Barta's bound for the Heisenberg model on a 10-site fragment of the honeycomb lattice

For 10 spins 1/2, H = Σ Sᵢ·Sⱼ over 9 bonds: 1–2, 2–3, 3–4, 4–5, 5–6, 5–7, 7–8, 8–10, 9–10. Bound the lowest energy E with total Sᶻ = 0, and the step from E to the lowest energy with Sᶻ = 1.

Bounds are rounded outwards (lower ones down, upper ones up) unless marked “about”. Errors and the step's range come from the printed bounds.

Rotating the sublattice {1,3,5,8,9} by π about z (Marshall) makes every exchange element −1/2, so E ≥ min Hψ/ψ for any ψ > 0 on the 252 configurations with 5 spins down. By Lieb–Mattis the ground state has spin (5 − 5)/2 = 0, so E is its energy. If a counts antiparallel bonds, ψ = 1 has Hψ/ψ = 2.25 − a. As a is at most 9 and averages 9×2×5×5/(10×9) = 5, −6.75 ≤ E ≤ −2.750.

Take ψ = tᵃ with t = 1.39. Exchanging an antiparallel bond's spins adds −½t^(the change in a) to the diagonal energy. The worst configuration at each a:
a | configurations | down spins of the worst | Hψ/ψ
9 | 2 | {1,3,5,8,9} | −2.25 − ½(2t⁻¹ + 5t⁻² + 2t⁻³) ≥ −4.636
8 | 8 | {2,4,5,8,9} | −1.75 − ½(2 + 3t⁻¹ + 3t⁻²) ≥ −4.606
7 | 24 | {1,3,5,7,9} | −1.25 − ½(t² + t + 1 + 2t⁻¹ + 2t⁻²) ≥ −4.649
6 | 64 | {2,4,5,7,9} | −0.75 − ½(2t² + t + 1 + t⁻¹ + t⁻²) ≥ −4.496
5 | 64 | {1,4,5,7,9} | −0.25 − ½(3t² + 2t) ≥ −4.539
4 | 48 | {1,4,5,6,9} | 0.25 − ½(t³ + t² + 2t) ≥ −3.449
3 | 30 | {1,2,5,6,7} | 0.75 − ½(t³ + 2t²) ≥ −2.525
2 | 12 | {2…6} | 1.25 − ½(t³ + t) ≥ −0.788
So E ≥ −4.649. Raising t worsens the row a = 7, and lowering it a = 9. Numerically, those values of a hold 29% and 17% of the true state's weight.

For comparison, H is the sum of the stars of 1, 2 and 3 bonds around {1,3,5,8,9}, with the minima −(1 + 2)/4, −(2 + 2)/4 and −(3 + 2)/4, so E ≥ −2×0.75 − 2×1 − 1.25 = −4.75.

The eigenvector certifies −4.22839 ≤ E ≤ −4.22838. Barta's and Rayleigh's bounds, each optimized, with parameters counted after symmetry and errors relative to that upper end:
  tᵃ (1 parameter): −4.647 (9.9%) and −3.976 (6.0%)
  a factor per bond (5 parameters): −4.400 (4.1%) and −4.129 (2.4%)
  + pairs at distance 2 (10 parameters): −4.374 (3.4%) and −4.179 (1.2%)
  + all pairs (19 parameters): −4.258 (0.70%) and −4.22816 (0.0052%)
Rayleigh's best t is about 1.765, and at its unrounded value Barta's bound is about −6.7.

With 4 spins down, such functions give [−3.864, −3.8033]. So by them alone the singlet–triplet gap lies between −3.864 + 4.22816 = 0.36416 and −3.8033 + 4.258 = 0.4547. That sector's eigenvector certifies [−3.80613, −3.80612], and the two eigenvectors narrow the difference to [0.42225, 0.42227].